Ground-space overlaps and the gap of a 5-state chain with a matrix-product ground state

On an infinite chain with the states |0⟩, |1⟩, |2⟩, |3⟩, |4⟩, Ω has amplitudes ⋯A(s₁)A(s₂)⋯, where
A(0) = [[1,0,0], [0,1,0], [0,0,1]]
A(1) = [[0,2,0], [0,0,−2], [−2,0,0]]
A(2) = [[0,0,1], [0,0,0], [0,1,0]]
A(3) = [[2,0,0], [0,−1,0], [0,0,0]]
A(4) = [[0,0,0], [2,0,0], [0,2,0]]
In H = Σhᵢ, each h projects 2 adjacent sites on the kernel of their density matrix in Ω. Bound the bulk gap Δ.

All bounds are rounded outwards (lower ones down, upper ones up). Percentages come from the printed bounds.

The entries of A(s₁)A(s₂) give the 2-site states that occur in Ω:
(1,1): |00⟩ + 2|03⟩ + 4|14⟩ − 2|21⟩ + 2|30⟩ + 4|33⟩
(1,2): 2|01⟩ + 2|10⟩ − 2|13⟩ + |22⟩ + 2|24⟩ + 4|31⟩
(1,3): |02⟩ − 4|11⟩ + |20⟩ + 2|32⟩
(2,1): 2|04⟩ + 4|11⟩ − 2|34⟩ + 2|40⟩ + 4|43⟩
(2,2): |00⟩ − |03⟩ − 2|12⟩ − 4|14⟩ − |30⟩ + |33⟩ + 4|41⟩
(2,3): −2|01⟩ − 2|10⟩ + 2|31⟩ + 2|42⟩
(3,1): −2|01⟩ − 2|10⟩ − 4|13⟩ + 2|24⟩ + 4|44⟩
(3,2): |02⟩ + 2|04⟩ − 4|11⟩ + |20⟩ − |23⟩ + 2|40⟩ − 2|43⟩
(3,3): |00⟩ − 2|12⟩ − 2|21⟩ − 4|41⟩
They span 9 of 25 dimensions. Products of length 2 span all 3×3 matrices and 3 sites have exactly 9 zero-energy states. So on any longer stretch those differ only by their end indices, and Ω is the infinite chain's only one.

Lower bounds. Let εₘ be the least nonzero level of m consecutive terms with open ends. Terms more than 1 apart commute, so their products are ≥ 0, and ‖h‖ ≤ 1. Squaring the block and adding its translates, as Knabe did, then gives Δ ≥ (mεₘ − 1)/(m − 1), which no length below makes positive. A semidefinite program also finds a γ for which H² − γH splits into positive m-term pieces and positive distant products, so Δ ≥ γ.
m | largest matrix | εₘ ≥ | unknowns in the program | γ | seconds
2 | 42 | 0.1027 | 51 | fails (≈ −0.50) | 0.06
3 | 209 | 0.0969 | 2301 | 0.0404 | 4

The transfer map E(X) = ΣA(s)XA(s)ᵀ is [[5,4,1], [4,2,4], [4,5,1]] on X₁₁,X₂₂,X₃₃ and [[−1,−4,0], [4,1,4], [−4,1,1]] on X₁₂,X₂₃,X₃₁ (likewise transposed). From (x + 3)(x − 1)(x − 10)(x³ − x² + 11x − 83)² = 0 its top eigenvalue is λ = 10, with left eigenvector L = diag(52, 41, 24) and right R = diag(1, 1, 1). The next in modulus is 4.66e^(±0.60πi), so the correlation length is 1.31.

Inner products of n-site ground states are entries of Eⁿ, here block by block:
E²: [[45,33,22], [44,40,16], [44,31,25]]; [[−15,0,−16], [−16,−11,8], [4,18,5]]
E³: [[445,356,199], [444,336,220], [444,363,193]]; [[79,44,−16], [−60,61,−36], [48,7,77]]
They fix δ = ‖G_XY G_YZ − G_XYZ‖, where G projects on the zero-energy states of adjacent stretches X, Y, Z. Following Fannes, Nachtergaele and Werner, cover the chain by blocks XY of m terms, s = |X| = |Z| sites apart. Each is at least εₘ(1 − G), and those projectors add up to an operator with gap at least 1 − 2δ. Averaging over the s placements gives Δ ≥ (s/m)εₘ(1 − 2δ):
2+1+2 sites: δ ≤ 0.76, no bound
2+2+2 sites: δ ≤ 0.367, Δ ≥ (2/3)·0.0969·0.266 ≥ 0.0171
Nachtergaele's martingale method instead sorts an excitation by the leftmost site Z at which it leaves the ground space. If YZ has n sites and m terms, X is infinite and δ√n < 1, then Δ ≥ εₘ(1 − δ√n)²/m:
∞+2+1 sites: δ ≤ 0.429, δ√3 ≤ 0.744, Δ ≥ 0.1027·0.256²/2 ≥ 0.00336
∞+3+1 sites: δ ≤ 0.146, δ√4 ≤ 0.292, Δ ≥ 0.0969·0.708²/3 ≥ 0.0161

One site has density matrix [[117,0,0,63,0], [0,468,0,0,0], [0,0,76,0,48], [63,0,0,249,0], [0,0,48,0,260]]/1170. A single mode Σₓe^(ikx)(Oₓ − ⟨O⟩)Ω is orthogonal to Ω, so Δ is at most its energy f/S, where f and S are the Fourier sums over all x of ⟨O₀†HOₓ⟩ and of the connected Cₓ = ⟨O₀†Oₓ⟩. Cₓ and S come from unrounded values. The 9 best distinct bounds from the |s⟩⟨t|, with k the best multiple of π/2 or π/3 for each O:
O | ⟨O⟩ | C₀, C₁, C₂ | f | k | S | Δ ≤
|1⟩⟨0| | 0 | 1/10, 1/25, 0.0117 | 0.06036 + 0.01517 cos k | 0 | 0.2175 | 0.348
|1⟩⟨2| | 0 | 38/585, 8/975, −4/4875 | 0.0347 − 0.00449 cos k | 0 | 0.0906 | 0.334
|1⟩⟨3| | 0 | 83/390, −8/225, −0.0133 | 0.1315 − 0.02812 cos k | 2π/3 | 0.2998 | 0.486
|1⟩⟨4| | 0 | 2/9, −164/2925, −64/4875 | 0.148 − 0.0357 cos k | 2π/3 | 0.323 | 0.514
|3⟩⟨1| | 0 | 2/5, −8/225, −0.0133 | 0.429 − 0.0348 cos k | 2π/3 | 0.487 | 0.917
|3⟩⟨3| | 83/390 | 0.168, 223/7605, 28/7605 | 0.1817 + 0.02899 cos k | 0 | 0.2340 | 0.901
|4⟩⟨0| | 0 | 1/10, 1/45, −17/5850 | 0.09571 + 0.04110 cos k | π/2 | 0.1105 | 0.867
|4⟩⟨1| | 0 | 2/5, −164/2925, −64/4875 | 0.3947 − 0.05104 cos k | 2π/3 | 0.5010 | 0.839
|4⟩⟨3| | 0 | 83/390, −82/2925, −41/14625 | 0.2148 − 0.01985 cos k | 2π/3 | 0.2556 | 0.880
Optimizing a plane wave of one tensor that replaces the A's on 1, 2, 3 sites (36, 180, 900 parameters, 5 s) gives Δ ≤ 0.153, 0.120, 0.115 at k = 0.

So 0.0404 ≤ Δ ≤ 0.115, a width of 65% of the upper bound. Overlapping blocks reach 15% of the upper bound, and the martingale method 14%.